Temple's bound with a proved gap for a 12-site piece of the triangular lattice in the Hubbard model

The sites, with one orbital each, lie on a triangular grid:

   1
 2   3       4
   5   6   7   8
 9      10
  11  12

The 17 nearest-neighbour bonds are 1–2–3, 5–6–7–8, 11–12, 1–3, 2–5, 3–5, 3–6, 4–7, 4–8, 5–9, 6–10, 7–10, 9–11 and 10–12. The Hamiltonian is H = −t Σ hᵢⱼ + U Σ nᵢ↑nᵢ↓, where hᵢⱼ = Σσ (c†ᵢσ cⱼσ + h.c.) hops along a bond. Here t = 1 and U = 3, so energies are in units of t.

With six electrons and total spin 0, this finite lattice model has 15,730 multiplets, with energies E₀ ≤ E₁ ≤ …. We bound E₀ from both sides, using only products of the Hamiltonian with vectors.

Bounds are rounded outwards: lower ones (including Temple's ρ) down, and upper ones (the mean energies) up. Differences and percentages come from the printed numbers.

Temple's inequality says that a state with mean energy m and variance σ² gives E₀ ≥ m − σ²/(ρ − m), provided that m < ρ ≤ E₁. It follows from ⟨(H − E₀)(H − ρ)⟩ ≥ 0. A Ritz value for E₁ is an upper bound, so it can't serve as ρ. But the repulsion is positive, so no level Eⱼ falls as U grows, and at U = 0 all are known. The one-electron levels are −3.2494, −2.3806, −1.6003, −1.0276, −0.6972, 0.5363, 0.6495, 1, 1.1566, 1.6658, 1.8005 and 2.1464. Listing their occupations from the lowest up, the free singlets begin:

level | occupations | energy
E₀ | 222 | −14.4606
E₁ | 2211 | −13.8879
E₂ | 22101 | −13.5575
E₃ | 2202 | −13.3152
E₄ | 2121 | −13.1076
E₅ | 22011 | −12.9848
E₆ | 21201 | −12.7772
E₇ | 22002 | −12.6544
E₈ | 2112 | −12.5349
E₉ | 221001 | −12.3240
E₁₀ | 1221 | −12.2388
E₁₁ | 2210001 | −12.2108
E₁₂–E₁₃ | 21111 | −12.2045
E₁₄ | 12201 | −11.9084
E₁₅ | 21102 | −11.8741
E₁₆ | 22100001 | −11.8603
E₁₇ | 2022 | −11.7546

The free E₁ gives ρ = −13.888, but at U = 3 the best trial state has m = −12.778379, which is above it. So start from E₁₇ ≥ −11.755 and raise U in steps, with the start and the steps planned from the numerical low spectrum up to the final U. Eⱼ ≥ x means that at most j levels lie below x, so finding i of them in a window under x leaves at most j − i below the window, there and at all larger U. Residuals verify each value to 10⁻⁴ (1.1 s in all, without the planning).

U | known | eigenvalues found below that | conclusion
0.1 | E₁₇ ≥ −11.755 | −11.7832, −11.7930, −11.8258 | E₁₄ ≥ −11.826
0.45 | E₁₄ ≥ −11.826 | −11.8384, −11.8451, −11.8791, −11.9063, −11.963904 | E₉ ≥ −11.965
0.8 | E₉ ≥ −11.965 | −11.9716, −12.0071 | E₇ ≥ −12.008
1.15 | E₇ ≥ −12.008 | −12.0133, −12.1570 | E₅ ≥ −12.158
1.4 | E₅ ≥ −12.158 | −12.1656, −12.2724 | E₃ ≥ −12.273
1.9 | E₃ ≥ −12.273 | −12.3016 | E₂ ≥ −12.302
2.5 | E₂ ≥ −12.302 | −12.3218 | E₁ ≥ −12.322

So ρ = −12.322 is valid at U = 3, whereas such a chain from E₁₀ or E₁₄ is estimated to end near −12.89 or −12.59. The trial states are Lanczos vectors grown from the free ground singlet, which has Σ⟨nᵢ↑nᵢ↓⟩ = 0.0249 + 0.0611 + 0.0921 + 2×0.0449 + 0.0609 + 0.0466 + 0.1363 + 0.0383 + 0.0550 + 0.1052 + 0.0790 = 0.7892, and so m ≈ −14.4606 + 3×0.7892. The tridiagonal matrix begins with −12.09, −4.26, −0.54, −0.61, 3.61 on its diagonal and 2.19, 3.35, 6.23, 6.55 beside it. Lehmann's bound is Temple's for the vector of the same Krylov space that makes it highest. Widths are shares of the 0.686 that m gains in all.

Lanczos steps | m ≥ E₀ | σ² | ρ − m | Temple | width | Lehmann | width
0 | −12.092 | 4.80 | −0.230 | no bound | – | no bound | –
1 | −12.663 | 0.714 | 0.341 | −14.76 | 306% | −14.55 | 275%
2 | −12.728 | 0.226 | 0.406 | −13.29 | 82% | −13.14 | 60%
3 | −12.754 | 0.128 | 0.432 | −13.06 | 45% | −12.92 | 24%
4 | −12.765 | 0.0649 | 0.443 | −12.92 | 23% | −12.841 | 11%
6 | −12.7754 | 0.0131 | 0.4534 | −12.805 | 4.3% | −12.790 | 2.1%
8 | −12.7776 | 0.00338 | 0.4556 | −12.7851 | 1.1% | −12.7812 | 0.52%
10 | −12.77815 | 0.000929 | 0.45615 | −12.7802 | 0.30% | −12.77904 | 0.13%
12 | −12.77830 | 0.000265 | 0.45630 | −12.77889 | 0.086% | −12.77855 | 0.036%
15 | −12.778363 | 0.000058 | 0.456363 | −12.77850 | 0.020% | −12.778407 | 0.0064%
20 | −12.778379 | 0.0000029 | 0.456379 | −12.778386 | 0.0010% | −12.778382 | 0.00044%

Taking E₀ ≈ −12.778379, after three steps the upper bound is off by 0.024 and Temple's by 0.28. The inequality allows the admixed states to sit at ρ, 0.456 above E₀, while their typical excitation energy σ²/(m − E₀) is 0.128/0.024 ≈ 5.3. The numerical E₁ ≈ −12.111 in place of ρ would narrow Temple's last bracket by a factor of 1.46. Temple's last bound is −12.778386, and Lehmann's best gives −12.778382 ≤ E₀ ≤ −12.778379. This singlet is nondegenerate, with the next at least 0.456379 higher.